Temple's inequality for a quadratic-plus-quartic potential in two dimensions

(a) A particle in two dimensions has H = −∇² + V with V = r⁴/2 + r²/2 (ħ²/2m = 1). E₀ is its lowest energy with angular momentum ℓ = 1. Enclose E₀ from the mean and variance of H in simple states, with a proved bound on the next level.
(b) As in (a), with V = r⁴/2 + r².
(c) As in (a), with V = r⁴/2 + 4r².

Bounds are rounded outwards (lower ones down, upper ones up), ρ is rounded down, and energy variances are rounded up. Gaps and percentages come from the rounded numbers as printed.

(a) Writing ψ = re^(iθ)f(r) makes f a radial function in 4 dimensions, with ∇²f = f″ + 3f′/r and weight r³.

Let E₁ be the next level in this sector. The harmonic potential V₀ = 9r²/4 has levels eₙ = (3/2)(4n + 4). Since
  V − V₀ + 49/32 = r⁴/2 − 7r²/4 + 49/32 = (1/2)(r² − 7/4)² ≥ 0
min–max gives E₁ ≥ 12 − 49/32 = 335/32.

If E₁ ≥ ρ, then (H − E₀)(H − ρ) ≥ 0, so a state of mean energy η < ρ and variance σ² gives Temple's bounds η − σ²/(ρ − η) ≤ E₀ ≤ η. Take ρ = 31/3.

For f = φ = e^(−3r²/4), (H − 6)f = (r⁴/2 − 7r²/4)φ. Averaging over the normalized φ², ⟨rⁿ⁺²⟩/⟨rⁿ⟩ = (n + 4)/3, so ⟨r²⟩ = 4/3, ⟨r⁴⟩ = 8/3, ⟨r⁶⟩ = 64/9 and ⟨r⁸⟩ = 640/27. Then
  (f, (H − 6)f) = ⟨r⁴/2 − 7r²/4⟩ = 4/3 − 7/3 = −1
  ‖(H − 6)f‖² = ⟨r⁸/4 − 7r⁶/4 + 49r⁴/16⟩ = 160/27 − 112/9 + 49/6 = 89/54
so η = 6 − 1 = 5 and σ² = 89/54 − 1² = 35/54. Thus E₀ ≥ 5 − (35/54)/(31/3 − 5) = 1405/288 > 4.8784.

For f = (1 + 2r²/5)φ with φ = e^(−r²), (H − 5)f = (r⁶/5 − 9r⁴/10 + 9r²/10 − 1/5)φ. Averaging over the normalized φ², ⟨rⁿ⁺²⟩/⟨rⁿ⟩ = (n + 4)/4, so ⟨r²⟩ = 1, ⟨r⁴⟩ = 3/2, ⟨r⁶⟩ = 3, ⟨r⁸⟩ = 15/2, ⟨r¹⁰⟩ = 45/2 and ⟨r¹²⟩ = 315/4. Then
  ‖f‖² = ⟨4r⁴/25 + 4r²/5 + 1⟩ = 6/25 + 4/5 + 1 = 51/25
  (f, (H − 5)f) = ⟨2r⁸/25 − 4r⁶/25 − 27r⁴/50 + 41r²/50 − 1/5⟩ = 3/5 − 12/25 − 81/100 + 41/50 − 1/5 = −7/100
  ‖(H − 5)f‖² = ⟨r¹²/25 − 9r¹⁰/25 + 117r⁸/100 − 17r⁶/10 + 117r⁴/100 − 9r²/25 + 1/25⟩ = 63/20 − 81/10 + 351/40 − 51/10 + 351/200 − 9/25 + 1/25 = 4/25
so η = 5 + (−7/100)/(51/25) = 1013/204 and σ² = (4/25)/(51/25) − (7/204)² < 0.0773. Thus E₀ ≥ 1013/204 − 0.0773/(31/3 − 1013/204) > 4.9512.

So 4.9512 ≤ E₀ ≤ 4.9657, a gap of 0.29% of the height above the bottom of the well. Numerically (uncertified) E₀ ≈ 4.96168. On the same scale the lower bounds 4.8784 and 4.9512 miss it by 1.7% and 0.21%, and the upper bounds 5.0000 and 4.9657 by 0.77% and 0.081%. With the numerical E₁ ≈ 12.02 for ρ, the last state would give about 4.95473 (uncertified).

(b) The harmonic potential V₀ = 4r² has levels eₙ = 2(4n + 4). Since
  V − V₀ + 9/2 = r⁴/2 − 3r² + 9/2 = (1/2)(r² − 3)² ≥ 0
min–max gives E₁ ≥ 16 − 9/2 = 23/2.

Take ρ = 23/2.

For f = φ = e^(−5r²/6), (H − 20/3)f = (r⁴/2 − 16r²/9)φ. Averaging over the normalized φ², ⟨rⁿ⁺²⟩/⟨rⁿ⟩ = 3(n + 4)/10, so ⟨r²⟩ = 6/5, ⟨r⁴⟩ = 54/25, ⟨r⁶⟩ = 648/125 and ⟨r⁸⟩ = 1944/125. Then
  (f, (H − 20/3)f) = ⟨r⁴/2 − 16r²/9⟩ = 27/25 − 32/15 = −79/75
  ‖(H − 20/3)f‖² = ⟨r⁸/4 − 16r⁶/9 + 256r⁴/81⟩ = 486/125 − 1152/125 + 512/75 = 562/375
so η = 20/3 − 79/75 = 421/75 and σ² = 562/375 − (79/75)² = 2189/5625. Thus E₀ ≥ 421/75 − (2189/5625)/(23/2 − 421/75) = 24491/4415 > 5.547.

So 5.547 ≤ E₀ ≤ 5.614, a gap of 1.2% of the height above the bottom of the well. Numerically (uncertified) E₀ ≈ 5.5900. On the same scale the lower bound misses it by 0.77%, and the upper by 0.43%. With the numerical E₁ ≈ 13.03 for ρ, this state would give about 5.5609 (uncertified).

(c) The harmonic potential V₀ = 25r²/4 has levels eₙ = (5/2)(4n + 4). Since
  V − V₀ + 81/32 = r⁴/2 − 9r²/4 + 81/32 = (1/2)(r² − 9/4)² ≥ 0
min–max gives E₁ ≥ 20 − 81/32 = 559/32.

Take ρ = 52/3.

For f = φ = e^(−7r²/6), (H − 28/3)f = (r⁴/2 − 13r²/9)φ. Averaging over the normalized φ², ⟨rⁿ⁺²⟩/⟨rⁿ⟩ = 3(n + 4)/14, so ⟨r²⟩ = 6/7, ⟨r⁴⟩ = 54/49, ⟨r⁶⟩ = 648/343 and ⟨r⁸⟩ = 9720/2401. Then
  (f, (H − 28/3)f) = ⟨r⁴/2 − 13r²/9⟩ = 27/49 − 26/21 = −101/147
  ‖(H − 28/3)f‖² = ⟨r⁸/4 − 13r⁶/9 + 169r⁴/81⟩ = 2430/2401 − 936/343 + 338/147 = 4196/7203
so η = 28/3 − 101/147 = 1271/147 and σ² = 4196/7203 − (101/147)² = 341/3087. Thus E₀ ≥ 1271/147 − (341/3087)/(52/3 − 1271/147) > 8.6335.

So 8.6335 ≤ E₀ ≤ 8.6463, a gap of 0.15% of the height above the bottom of the well. Numerically (uncertified) E₀ ≈ 8.64013. On the same scale the lower bound misses it by 0.077%, and the upper by 0.071%. With the numerical E₁ ≈ 18.33 for ρ, this state would give about 8.63485 (uncertified).